Frustrating spins 7/2 on a 5-site fragment of the triangular lattice

All 5 sites have spin s = 7/2. H = Σ J Sᵢ·Sⱼ over 5 bonds:
J = 1 on 1–3, 1–4, 2–3, 4–5
J = x on 3–4
As x rises from 0, bound the first point x* at which the ground state's total spin changes.

Bounds are rounded outwards (lower ones down, upper ones up), and the intercepts and slopes of the states' lines are rounded up.

Write H = A + xB. For x ≤ 0, Lieb–Mattis applies to the sublattices {1,2,5} and {3,4}, of spins 3×7/2 = 21/2 and 2×7/2 = 7, so S = 7/2. Let E be the lowest energy with S = 7/2, and F that of the other 17 sectors. Certified diagonalization (0.1 s) gives, at x = 0:
S | multiplets | energy ≥ | slope ⟨B⟩ ≤
1/2 | 80 | −48.646 | 8.106
3/2 | 154 | −50.948 | 9.003
5/2 | 216 | −53.147 | 10.007
7/2 | 260 | −55.253 | 11.095
9/2 | 280 | −52.338 | 11.255
11/2 | 280 | −48.787 | 11.400
13/2 | 264 | −44.595 | 11.532
The 11 sectors left out have energy ≥ −39.756.

Split B into solvable pieces:
  S₃·S₄ ≥ −(7/2)×(7/2 + 1) = −15.75
So B ≥ −15.75. By Weyl, F ≥ −53.147 − 15.75x while E's state at x = 0 gives E ≤ −55.252 + 11.095x, so x* ≥ 2.105/26.845 ≥ 0.0784.

E and F are concave, so they lie above their chords and below their states' lines ⟨A⟩ + x⟨B⟩. The spin holds while one of E's lines is under F's chords, and has changed once one of F's lines is under E's chords.
x = 2: E ≥ −59.127 with line −34.915 − 12.105x, and F ≥ −58.896 (S = 5/2) with line −34.725 − 12.085x.
  −55.252 + 11.095x minus F's chord is −2.105 at 0 and 25.834 at 2, so x* ≥ 2×2.105/27.939 ≥ 0.15.
x = 1: E ≥ −49.402 with line −44.304 − 5.097x, and F ≥ −49.116 (S = 5/2) with line −43.618 − 5.497x.
  −55.252 + 11.095x minus F's chord is −2.105 at 0 and 4.959 at 1, so x* ≥ 1×2.105/7.064 ≥ 0.29.
x = 0.5: E ≥ −50.214 with line −54.266 + 8.105x, and F ≥ −49.005 (S = 5/2) with line −51.703 + 5.398x.
  [0, 0.5] is safe: at worst, where two of E's lines meet at 0.986/2.99, −51.593 < −50.416.
  −54.266 + 8.105x minus F's chord is −1.2085 at 0.5 and 2.955 at 1, so x* ≥ 0.5 + 0.5×1.2085/4.1635 ≥ 0.64.
x = 0.8: E ≥ −48.843 with line −48.835 − 0.008x, and F ≥ −48.385 (S = 5/2) with line −47.141 − 1.553x.
  [0.5, 0.8] is safe: at worst, where two of E's lines meet at 5.431/8.113, −48.840 < −48.655.
  [0.8, 1] is safe: at worst, where two of E's lines meet at 4.531/5.089, −48.842 < −48.716.
  −44.304 − 5.097x minus F's chord is −0.285 at 1 and 4.398 at 2, so x* ≥ 1 + 1×0.285/4.683 ≥ 1.06.
x = 1.5: E ≥ −53.4831 with line −38.1543 − 10.219x, and F ≥ −53.2564 (S = 5/2) with line −37.9108 − 10.2303x.
  −44.304 − 5.097x minus F's chord is −0.285 at 1 and 1.3069 at 1.5, so x* ≥ 1 + 0.5×0.285/1.5919 ≥ 1.08.
x = 1.2: E ≥ −50.7279 with line −41.2443 − 7.9028x, and F ≥ −50.4865 (S = 5/2) with line −40.869 − 8.0145x.
  [1, 1.2] is safe: at worst, where two of E's lines meet at 3.0597/2.8058, −49.862 < −49.737.
  [1.2, 1.5] is safe: at worst, where two of E's lines meet at 3.09/2.3162, −51.787 < −51.725.
  −38.1543 − 10.219x minus F's chord is −0.2264 at 1.5 and 0.3037 at 2, so x* ≥ 1.5 + 0.5×0.2264/0.5301 ≥ 1.71.
x = 1.8: E ≥ −56.7609 with line −36.0192 − 11.5231x, and F ≥ −56.533 (S = 5/2) with line −35.8172 − 11.5087x.
  [1.5, 1.8] is safe: at worst, where two of E's lines meet at 2.1351/1.3041, −54.885 < −54.756.
  [1.8, 2] is safe: at worst, where two of E's lines meet at 1.1042/0.5819, −57.885 < −57.686.

So S = 7/2 for every x up to 2, and x* is larger, if it exists. Classical spins start to cant near 0.500. Further diagonalization finds a ground state with S = 7/2 at x = 3, 5 and 10.